Two strictly correlated electrons in a dot of 13 squares

In the continuous plane, the density ρ is constant on unit squares, listed with their lowest corners: A (0,0) 0.05, B (1,0) 0.05, C (2,0) 0.05, D (3,0) 0.05, E (0,1) 0.05, F (1,1) 0.05, G (2,1) 0.15, H (3,1) 0.15, J (1,2) 0.1, K (2,2) 0.55, L (3,2) 0.5, M (4,2) 0.1, P (2,3) 0.15. Pairs at distance d repel with w = 1/d. V is the least mean repulsion of any plan, a joint distribution of the 2 positions with density ρ.

Bounds on V are rounded outwards (lower ones down, upper ones up). Gaps come from the printed numbers.

With ∫rρ = (5.5, 4.35) and ∫r²ρ ≈ 27.63, the mean d² of a pair is at most about 2(27.63 − 49.17/2) = 6.09, which would need a fixed centre of mass. As w is falling and convex in d², V ≥ 0.405.

A plan on cell centres becomes a continuous one, with the same distances, when all particles slide together across their cells. This one gives V ≤ 0.598:
probability | cells | d² | repulsion, rounded
0.05 | AK | 8 | 0.354
0.05 | BL | 8 | 0.354
0.05 | CK | 4 | 0.500
0.05 | DK | 5 | 0.447
0.05 | EL | 10 | 0.316
0.05 | FL | 5 | 0.447
0.05 | GL | 2 | 0.707
0.1 | GP | 4 | 0.500
0.15 | HK | 2 | 0.707
0.1 | JL | 4 | 0.500
0.15 | KL | 1 | 1.000
0.1 | KM | 4 | 0.500
0.05 | LP | 2 | 0.707

For a lower bound, take any plan and round each coordinate up or down at random, independently and without bias, to a mesh of spacing h. That adds a variance of h²/6 on average, so if w″ ≤ κ the repulsion rises by at most κh²/6 for each pair and axis, or κh²/3 in all. Lowering 1/d to (3c² − d²)/(2c³) for d < c makes κ = 2/c³. Whatever the plan, each cell's weight goes equally to its corners, giving node occupations m. So for any potential u on the nodes, the rounded plan costs at least the mesh bound, Σmu + min(repulsion − Σu), minimized over all their configurations. For h = 1 and c = 2.1, with an optimal u rounded:
y = 0, x = 0, 1, 2, 3, 4: m = 0.0125, 0.025, 0.025, 0.025, 0.0125; u = 0, 0.054, 0.093, 0.11, 0.093
y = 1, x = 0, 1, 2, 3, 4: m = 0.025, 0.05, 0.075, 0.1, 0.05; u = 0.039, 0.13, 0.224, 0.275, 0.184
y = 2, x = 0, 1, 2, 3, 4, 5: m = 0.0125, 0.05, 0.2125, 0.3375, 0.1875, 0.025; u = 0.056, 0.215, 0.38, 0.437, 0.278, 0.113
y = 3, x = 1, 2, 3, 4, 5: m = 0.025, 0.2, 0.3, 0.15, 0.025; u = 0.17, 0.329, 0.383, 0.227, 0.096
y = 4, x = 2, 3: m = 0.0375, 0.0375; u = 0.17, 0.218
Rounded down, Σmu is 0.5991 and the minimum is −0.1598, with particles at (2, 1) and (3, 3).

Finer meshes, with upper bounds from sliding plans across cells of side h (the best of which stands for V in gap/V), give
h | nodes | c | mesh bound | κh²/3, rounded up | V ≥ | V ≤ | gap/V | time
1 | 23 | 2.1 | 0.439 | 0.072 | 0.367 | 0.598 | 47% | 0.01 s
1/2 | 71 | 1.9 | 0.472 | 0.025 | 0.447 | 0.508 | 12% | 0.02 s
1/3 | 145 | 1.8 | 0.4807 | 0.0128 | 0.4679 | 0.4970 | 5.9% | 0.04 s
1/4 | 245 | 1.8 | 0.4825 | 0.0072 | 0.4753 | 0.4928 | 3.6% | 0.1 s
1/6 | 523 | 1.8 | 0.4837 | 0.0032 | 0.4805 | 0.4901 | 2.0% | 0.4 s
1/8 | 905 | 1.8 | 0.4841 | 0.0018 | 0.4823 | 0.4892 | 1.4% | 1 s

Averages over the finest plan (uncertified):
one electron in | its partner's position | distance
A, around (0.5, 0.5) | (2.9, 2.4) | 3.1
B, around (1.5, 0.5) | (3.0, 2.6) | 2.6
C, around (2.5, 0.5) | (2.9, 2.8) | 2.3
D, around (3.5, 0.5) | (2.7, 2.6) | 2.3
E, around (0.5, 1.5) | (3.1, 2.3) | 2.8
F, around (1.5, 1.5) | (3.4, 2.6) | 2.2
G, around (2.5, 1.5) | (3.2, 3.1) | 1.9
H, around (3.5, 1.5) | (2.4, 3.0) | 1.9
J, around (1.5, 2.5) | (3.5, 2.3) | 2.0
K, around (2.5, 2.5) | (3.3, 1.7) | 2.1
L, around (3.5, 2.5) | (1.8, 2.0) | 2.0
M, around (4.5, 2.5) | (2.5, 2.3) | 2.1
P, around (2.5, 3.5) | (3.0, 1.8) | 1.9